The equation of state of the attractive Hubbard model on the two-leg ladder

Spin-½ electrons move on an infinite one-dimensional lattice with sites A and B in each cell. Each cell's bonds, with the far end's cell offset in brackets, are of two types:
  α (legs): A–A(1), B–B(1), with t = 1
  β (rungs): A–B, with t = 0.5
Each site has three bonds.

  H = −Σ_bonds t T_ij + Σ_sites U d_i,

with T_ij = Σ_σ (c†_iσ c_jσ + h.c.), n_i = n_i↑ + n_i↓ and d_i = n_i↑ n_i↓. Here U = −1. Let e(n) be the ground-state energy per site at n electrons per site. What do bounds on it prove about the chemical potential, the charge gap at n = 1 and phase separation?

Bounds are rounded outwards (lower ones down, upper ones up), and the lines' intercepts down. Percentages come from the printed numbers.

Lower bounds come from Anderson's argument. In a symmetry-averaged state equivalent terms have equal means, so one cell of H − μ Σ n_i has the same mean as any cluster operator h with the same total coefficient for each type of term. That mean is at least the lowest level of h over all particle numbers. All sites are equivalent. The coefficients are optimized on the sites A0 A1 B1 A2, and then on A0 B0 A1 B1 A2 B2 A3 B3, there with T_ij and S_i·S_j allowed on further pairs (S_i the spin at i), in 4 s a point. Sites are named by position, so B1 is site B of cell 1. Upper bounds are from matrix-product states of bond dimension up to 56. The gap between the two is given relative to the energy that the upper bound gains over uncorrelated sites, filled at random so as to minimize just the on-site terms.

At n = 1, with sites numbered from 1 as listed, the coefficients on four sites, at μ = −0.5, round to
  h = −2(T_12 + T_24)/2 − 0.5 T_23 − 2 d_2 + n_2.
With 0, 1, 2, … electrons the lowest levels are about 0.00, −1.08, −2.541, −2.541, −2.541, −2.541, −2.541, −1.08, 0.00. The proved minimum gives e ≥ [−2.5414 − 0.5 × 2]/2 ≥ −1.771.

The table's other lower bounds, including all those on 8 sites, come from separate certificates that are not shown. Unless stated otherwise, what follows uses the better lower bound in each row. Each certificate holds at every density, as a line of slope μ below e(n).
n | lower bound, 4 sites | lower bound, 8 sites | upper bound | uncorrelated sites | gap | the better bound's line
1/6 | −0.441 | −0.430 | −0.410 | −0.083 | 6.1% | −0.001 − 2.577n
1/4 | −0.661 | −0.645 | −0.594 | −0.125 | 11% | −0.071 − 2.297n
1/2 | −1.321 | −1.086 | −1.021 | −0.250 | 8.4% | −0.213 − 1.747n
3/4 | −1.612 | −1.487 | −1.355 | −0.375 | 13% | −0.618 − 1.159n
1 | −1.771 | −1.685 | −1.557 | −0.500 | 12% | −1.185 − 0.5n
7/6 | −1.839 | −1.737 | −1.605 | −0.583 | 13% | −1.608 − 0.111n
5/4 | −1.862 | −1.737 | −1.605 | −0.625 | 13% | −1.919 + 0.145n
Exactly, e(0) = 0 and e(2) = −1.

Since e is convex, its slopes on either side of n lie between those of any chords to a lower and a higher density. The best chords give:
  n = 1/6: μ ≥ (−0.430 − 0)/(1/6) ≥ −2.58 and μ ≤ (−0.594 + 0.430)/(1/12) ≤ −1.96
  n = 1/4: μ ≥ (−0.645 − 0)/0.25 ≥ −2.58 and μ ≤ (−1.021 + 0.645)/0.25 ≤ −1.50
  n = 1/2: μ ≥ (−1.086 + 0.594)/0.25 ≥ −1.97 and μ ≤ (−1.355 + 1.086)/0.25 ≤ −1.07
  n = 3/4: μ ≥ (−1.487 + 0.594)/0.5 ≥ −1.79 and μ ≤ (−1.605 + 1.487)/(5/12) ≤ −0.28
  n = 1: μ ≥ (−1.685 + 1.355)/0.25 ≥ −1.32 and μ ≤ (−1.605 + 1.685)/0.25 ≤ 0.32
  n = 7/6: μ ≥ (−1.737 + 1.355)/(5/12) ≥ −0.92 and μ ≤ (−1 + 1.737)/(5/6) ≤ 0.89
  n = 5/4: μ ≥ (−1.737 + 1.557)/0.25 ≥ −0.72 and μ ≤ (−1 + 1.737)/0.75 ≤ 0.99
The charge gap at n = 1, the jump of the slope, is at most 0.32 + 1.32 = 1.64. Chords cannot show that it is positive.

If two densities coexist, e is linear between them. That rules out these pairs, and any that enclose them:
  0 and 1/2: mixed with weights 1/2 and 1/2, they have energy at least −0.543, but e(1/4) ≤ −0.594;
  1/6 and 3/4: mixed with weights 6/7 and 1/7, they have energy at least −0.581, but e(1/4) ≤ −0.594;
  1/4 and 1: mixed with weights 2/3 and 1/3, they have energy at least −0.992, but e(1/2) ≤ −1.021;
  1/2 and 7/6: mixed with weights 5/8 and 3/8, they have energy at least −1.331, but e(3/4) ≤ −1.355;
  1 and 2: mixed with weights 3/4 and 1/4, they have energy at least −1.514, but e(5/4) ≤ −1.605.

At a given μ the density minimizes e − μn. A line a + sn and a trial value Φ of e − μn then require a + (s − μ)n ≤ Φ.
  At μ = −2 the state with n = 1/4 reaches −0.094, so n ≥ (−0.094 + 0.001)/(−2.577 + 2) ≥ 0.16 and n ≤ (−0.094 + 0.213)/(−1.747 + 2) ≤ 0.48.
  At μ = −1.5 the state with n = 1/2 reaches −0.271, so n ≥ (−0.271 + 0.071)/(−2.297 + 1.5) ≥ 0.25 and n ≤ (−0.271 + 1.185)/(−0.5 + 1.5) ≤ 0.92.
  At μ = −0.9 the state with n = 3/4 reaches −0.680, so n ≥ (−0.680 + 0.213)/(−1.747 + 0.9) ≥ 0.55 and n ≤ (−0.680 + 1.608)/(−0.111 + 0.9) ≤ 1.18.
  At μ = −0.4 the state with n = 1 reaches −1.157, so n ≥ (−1.157 + 0.618)/(−1.159 + 0.4) ≥ 0.71 and n ≤ (−1.157 + 1.919)/(0.145 + 0.4) ≤ 1.40.